Error bounds on the occupation of π₄ in the pentadienyl anion

The pentadienyl anion, C₅H₇⁻, is the planar all-trans zigzag CH₂–CH–CH–CH–CH₂, numbered 1 to 5 in that order. Its chain bonds lie in the yz plane at ±30° to +y, with the even atoms towards +z, and all its angles are 120°. Its bonds, and their symmetric copies, are C1–C2 = 1.39, C2–C3 = 1.43 and C–H = 1.09 Å. Ĥ is the Coulomb Hamiltonian of 6 π electrons (32 more are frozen) in 5 orbitals: π₁² π₂² π₃² of Hartree–Fock (RHF) in cc-pVDZ, and the 2 virtual π combinations closest to the STO-3G space. Its rounded integrals define a finite-basis problem, not the continuum one. Energies are in mEh, with totals counted from E(RHF) = −193.325 Eh. The Fock levels are π₁ −247 (31% on C3), π₂ −162 (29% each on C1 and C5), π₃ −9 (39% on C3), π₄ 455 (29% each on C2 and C4) and π₅ 594 (30% on C3). Percentages are uncertified weights of orbitals on atoms and, below, of vectors in excitations i → a of the RHF determinant (only the largest are listed).

ψ is the lowest of 28 ¹A₁ states (in C₂v), and A is the occupation of π₄, the number of electrons in that orbital. Operators are projected on these states. Atomic orbitals are the valence STO-3G functions, projected on the active orbitals and Löwdin-orthogonalized. Enclose ⟨A⟩ in ψ from the means E, a and standard deviations σ, Δ of Ĥ, A in trial states φ: the normalized Møller–Plesset wavefunctions through a given order. A sharp floor under the second level may be used. Bounds are rounded outwards. Widths are taken from the printed bounds; other table entries, intermediate steps and diagnostics use unrounded values.

As an exception, ratios quoted in the text come from the printed numbers. Bounds on sin θ are rounded up, and the worst-case cos θ down.

The one-electron matrix of A has the rounded eigenvalues 0 (×4), 1. Filling the unrounded ones from either end with 3 pairs gives A₋ = 0 ≤ A ≤ A₊ = 2. The determinant is an eigenstate of A, with Δ = 0, and its σ² = 177² is 23% π₁ π₂ → π₄ π₅, 16% π₂² → π₄² and 11% π₂ π₃ → π₄ π₅. The second ¹A₁ level (49% π₃ → π₅), rounded down, is β = 293. A verified Cholesky factorization of Ĥ − β plus a rank-one term proves that only ψ lies below it (this step needs the whole matrix, and is not timed below).

Write ψ = φ cos θ + χ sin θ, with χ ⊥ φ. Any admixture of levels above β adds to the spread of φ's energy, so (Temple, Eckart) tan θ ≤ σ/(β − E), which for order 1 is 66.05/(293 + 31.8): at worst, sin θ = 0.1993 and cos θ = 0.9799. If B ⪰ 0 has mean b in φ, Cauchy–Schwarz gives ⟨B⟩ ≥ ⟨ψ|B|φ⟩²/b ≥ (b cos θ − Δ sin θ)²/b for a positive bracket (Weinhold). Here a = 0.023 and Δ = 0.2004. For B = A the bracket is 0.023×0.9799 − 0.2004×0.1993 = −0.017, which adds nothing to A₋. For B = 2 − A the bracket is 1.977×0.9799 − 0.2004×0.1993 = 1.897, so ⟨A⟩ ≤ 2 − 1.897²/1.977 ≈ 0.18.

The same steps for each trial state, with the milliseconds taken to find it, give:
φ | dimension | ms | E | σ | a | Δ | sin θ ≤ | lower | upper
RHF | 1 | <0.1 | 0.0 | 177 | 0.000 | 0 | 0.518 | A₋ | 0.54
order 1 | 16 | <0.1 | −31.8 | 66.1 | 0.023 | 0.200 | 0.200 | A₋ | 0.18
order 2 | 28 | 0.1 | −36.5 | 28.9 | 0.041 | 0.263 | 0.0875 | 0.008 | 0.102
order 3 | 28 | 0.1 | −37.3 | 12.9 | 0.051 | 0.289 | 0.0390 | 0.030 | 0.076
order 4 | 28 | 0.2 | −37.5 | 5.66 | 0.055 | 0.299 | 0.0172 | 0.044 | 0.066
order 6 | 28 | 0.2 | −37.6 | 1.03 | 0.0570 | 0.305 | 0.00311 | 0.0551 | 0.0590
order 8 | 28 | 0.2 | −37.6 | 0.183 | 0.05736 | 0.306 | 0.000556 | 0.05701 | 0.05770

The width at order 8 is 1.2% of 0.0574, the distance from RHF's 0 to the uncertified true 0.0574.

Diagonalization (uncertified) gives E₀ = −37.55 and ⟨A⟩ = 0.057374, and locates the slack. For some of the trial states, the table compares the bound on sin θ that an exact E₀ would allow with the true value, and then shows what the error χ is made of and how much it changes ⟨A⟩:
φ | E − E₀ | Eckart's √((E − E₀)/(β − E₀)) | true sin θ | χ | cosine of χ and (A − a)φ | linear term, sin 2θ ⟨χ, Aφ⟩ | ⟨A⟩ − a
order 1 | 5.7 | 0.14 | 0.092 | 71% doubles | 0.66 | 0.024 | 0.034
order 2 | 1.1 | 0.058 | 0.041 | 57% doubles | 0.65 | 0.014 | 0.016
order 3 | 0.21 | 0.025 | 0.018 | 51% doubles | 0.63 | 0.0065 | 0.0069
order 4 | 0.037 | 0.011 | 0.0075 | 49% doubles | 0.60 | 0.0027 | 0.0028
order 6 | 0.0011 | 0.0019 | 0.0013 | 54% doubles | 0.44 | 0.00034 | 0.00034

At order 2, the bound on sin θ is 2.1 times the truth: it allows for an error only 331 above E₀, while the root-mean-square excitation is 704.

With order 8's sin θ ≤ 0.000556, other observables are bounded too:
observable | range | RHF | a | Δ | lower | upper
π population of C5, the number of electrons in its atomic orbital, averaged over its C₂v images | [0, 2] | 1.411 | 1.37121 | 0.379 | 1.37078 | 1.37163
dipole moment μ_z, Σqz over all charges q, about the centre of nuclear charge (in D) | [−6.3, 7.5] | 1.3839 | 1.0771 | 3.03 | 1.0737 | 1.0805

Varying C1–C2, with new orbitals, order 8 gives:
C1–C2 | β − E | σ | sin θ ≤ | range | a | Δ | lower | upper
1.20 Å | 411 | 0.127 | 0.000309 | [0, 2] | 0.03767 | 0.246 | 0.03751 | 0.03783
1.39 Å | 331 | 0.183 | 0.000556 | [0, 2] | 0.05736 | 0.306 | 0.05701 | 0.05770
1.50 Å | 292 | 0.249 | 0.000854 | [0, 2] | 0.0711 | 0.341 | 0.0705 | 0.0718
1.70 Å | 241 | 0.432 | 0.00180 | [0, 2] | 0.0972 | 0.397 | 0.0957 | 0.0986

So ⟨A⟩ rises at each step from 1.20 Å to 1.70 Å.